Onsager's lower bound for the nobelium atom

The nobelium atom has 102 electrons and a fixed nucleus, with H = Σᵢ(−½∇ᵢ² − 102/rᵢ) + W (continuum, nonrelativistic, atomic units), where W sums 1/rᵢⱼ over 5151 pairs. Bound its lowest energy E by replacing W with a one-electron potential.

Bounds are rounded outwards (lower ones down, upper ones up). Gaps and percentages come from the printed numbers.

The Hartree–Fock determinant [Rn] 5f¹⁴ 7s² ¹S gives E ≤ −32789. Its repulsion, 12276, is a spherical Hartree energy of 12788 less X = 512 for exchange and self-interaction. Dropping W leaves hydrogenic shells with 2, 8, 18, 32 and 42 electrons, so E ≥ −102²(2/2 + 8/8 + 18/18 + 32/32 + 42/50) ≥ −50356.

Smear each electron into a unit cloud ∝ exp(−|x − xᵢ|²/s²). By Newton's theorem two clouds repel by at most 1/rᵢⱼ, and the 102 clouds minus any screening charge σ have positive Coulomb energy, a square that we drop. If σ is a sum of Gaussians with charges q and radii a,

W ≥ Σᵢu(rᵢ) − D,  u(r) = Σq erf(r/√(a² + s²))/r − 1/(√(2π)s),  D = ΣΣqq′/√(π(a² + a′²)).

The electrons are now independent, so E is at least the sum of the 102 lowest levels of −½∇² − 102/r + u, less D. One Gaussian, with q = 76.2, a = 0.21 and s = 0.054, makes u = 76.2 erf(r/√0.047016)/r − 1/(0.054√(2π)) and D = 76.2²/(0.21√(2π)) ≤ 11030.65. Sturm counts bound the levels from below, per electron: 1s² −4813.67, 2s² −922.34, 2p⁶ −919.26, 3s² −238.96, 3p⁶ −233.22, 3d¹⁰ −221.10, 4s² −68.94, 4p⁶ −63.79, 4d¹⁰ −52.71, 5s² −36.22, 5p⁶ −34.18, 4f¹⁴ −34.09, 5d¹⁰ −30.18, 6s² −24.45, 5f¹⁴ −24.30, 6p⁶ −23.47, 6d² −21.55, so E ≥ −23753.14 − 11030.65 ≥ −34784.

Mean radii run from 0.015 to 4.9, so let each electron take, at each r, the allowed s that makes u largest. Each row refits the parameters (the first four rows start from the later ones), and its gap is measured from −32789.

Gaussians in σ | total charge | allowed widths | E ≥ | gap | gap/X | seconds
1 | 76.2 | 0.054 | −34784 | 1995 | 3.90 | 0.4
6 | 100.77 | 0.042 | −33948 | 1159 | 2.26 | 0.7
6 | 100.9 | 0.024, 0.092 | −33520 | 731 | 1.43 | 0.6
6 | 101.2 | 0.019, 0.053, 0.17 | −33405 | 616 | 1.20 | 0.8
1 | 73.3 | all | −34428 | 1639 | 3.20 | 0.3
2 | 90.5 | all | −33473 | 684 | 1.34 | 0.4
3 | 98.1 | all | −33315 | 526 | 1.03 | 0.9
4 | 99.6 | all | −33293 | 504 | 0.984 | 1
5 | 101.4 | all | −33290 | 501 | 0.979 | 2
6 | 101.4 | all | −33288 | 499 | 0.975 | 1

Of the first row's gap, more Gaussians alone remove 42%, free widths alone 18%, and both 75%.

With the single width 0.042, (q, a) = (0.77, 0.039), (4, 0.051), (14.3, 0.086), (34.4, 0.22), (32.5, 0.6), (14.8, 1.5) gives D ≤ 12045.37 and, per electron, the lower bounds 1s² −4717.97, 2s² −857.30, 2p⁶ −846.05, 3s² −226.04, 3p⁶ −216.13, 3d¹⁰ −193.65, 4s² −65.50, 4p⁶ −60.22, 4d¹⁰ −49.19, 4f¹⁴ −32.72, 5s² −21.43, 5p⁶ −19.19, 5d¹⁰ −14.93, 6s² −10.91, 6p⁶ −10.30, 5f¹⁴ −9.79, 7s² −9.69, so E ≥ −21901.86 − 12045.37 ≥ −33948.

The last row's (q, a) = (1.6, 0.014), (5, 0.037), (13.7, 0.09), (32.5, 0.22), (34.5, 0.59), (14.1, 1.4) gives D ≤ 12741.32 (the unrounded sum of self-energies near 72.9, 270, 832, 1915, 805, 56.7 and cross terms near 228, 272, 266, 106, 18.2, 794, 822, 329, 56.8, 2114, 894, 155, 2009, 365, 361). At a few radii, with one term for each Gaussian and the smeared electron's self-energy last, adding the terms as rounded:

r | best s | u(r) | screened charge 102 − ru
0.01 | 0.010 | 94 + 144 + 170 + 166 + 66 + 11 − 40 = 611 | 95.9
0.03 | 0.016 | 51 + 118 + 163 + 165 + 66 + 11 − 25 = 549 | 85.5
0.1 | 0.035 | 16.0 + 49.7 + 117.4 + 154.2 + 65.2 + 11.3 − 11.4 = 402.4 | 61.8
0.3 | 0.082 | 5.3 + 16.7 + 45.6 + 100.7 + 60.2 + 11.2 − 4.9 = 234.8 | 31.6
1 | 0.29 | 1.60 + 5.00 + 13.70 + 32.50 + 33.41 + 9.55 − 1.38 = 94.38 | 7.6
3 | 1.1 | 0.53 + 1.67 + 4.57 + 10.83 + 11.49 + 4.62 − 0.36 = 33.35 | 2.0
10 | 4.2 | 0.160 + 0.500 + 1.369 + 3.247 + 3.447 + 1.408 − 0.095 = 10.036 | 1.6

Its lowest levels, beside those of the bare nucleus:

subshell | electrons | −102²/2n² | level ≥ | running sum
1s | 2 | −5202 | −4605.47 | −9210.94
2s | 2 | −1301 | −821.18 | −10853.30
2p | 6 | −1301 | −799.20 | −15648.50
3s | 2 | −578 | −215.80 | −16080.10
3p | 6 | −578 | −204.41 | −17306.56
3d | 10 | −578 | −182.65 | −19133.06
4s | 2 | −325 | −58.05 | −19249.16
4p | 6 | −325 | −52.49 | −19564.10
4d | 10 | −325 | −41.92 | −19983.30
4f | 14 | −325 | −27.02 | −20361.58
5s | 2 | −208 | −13.04 | −20387.66
5p | 6 | −208 | −10.70 | −20451.86
5d | 10 | −208 | −6.46 | −20516.46
6s | 2 | −145 | −1.91 | −20520.28
5f | 14 | −208 | −1.29 | −20538.34
6p | 6 | −145 | −1.25 | −20545.84
7s | 2 | −106 | −0.34 | −20546.52

So E ≥ −20546.52 − 12741.32 ≥ −33288, and the gap of 499 is 1.5% of the upper bound's size and 4.1% of the repulsion. Deleting each Gaussian in turn, without refitting, costs 75, 371, 1387, 3234, 1177 and 72.

Evaluating each step in the determinant splits the gap (uncertified):

source | first row | last row
smearing | 748 | 215
square: clouds about their mean | 442 | 278
square: that mean minus σ | 661 | 2
the rest: orbital relaxation, mesh and rounding | 144 | 4

The hole energy, u minus the potential of σ, stands in for exchange. Per electron:

orbital | ⟨r⟩ | s there | exchange | hole energy | ratio
1s | 0.015 | 0.012 | −36.0 | −55.1 | 1.5
2s | 0.062 | 0.025 | −15.2 | −26.3 | 1.7
2p | 0.052 | 0.022 | −15.2 | −29.3 | 1.9
3s | 0.15 | 0.047 | −7.99 | −14.4 | 1.8
3p | 0.14 | 0.044 | −7.86 | −15.2 | 1.9
3d | 0.12 | 0.039 | −7.73 | −16.1 | 2.1
4s | 0.32 | 0.087 | −4.37 | −7.96 | 1.8
4p | 0.32 | 0.087 | −4.22 | −8.11 | 1.9
4d | 0.31 | 0.085 | −3.96 | −8.19 | 2.1
4f | 0.29 | 0.080 | −3.58 | −8.22 | 2.3
5s | 0.64 | 0.18 | −2.16 | −4.06 | 1.9
5p | 0.66 | 0.18 | −2.02 | −3.96 | 2.0
5d | 0.73 | 0.20 | −1.71 | −3.64 | 2.1
5f | 0.95 | 0.27 | −1.13 | −2.78 | 2.5
6s | 1.5 | 0.48 | −0.696 | −1.52 | 2.2
6p | 1.7 | 0.56 | −0.539 | −1.31 | 2.4
7s | 4.9 | 2.0 | −0.110 | −0.313 | 2.8

Summed over the determinant's electrons, hole energies overshoot exchange by 38, 107, 141, 138, 58, 6.3 and 0.41 in shells n = 1, 2, 3, 4, 5, 6 and 7. The Thomas–Fermi energy −0.768745 × 102^(7/3) = −37369 is provably too low, and with Scott's term 102²/2 it becomes −32167, which is provably too high. The gap is 2918 times the 7s orbital's binding energy, 0.171, far too coarse for ionization energies.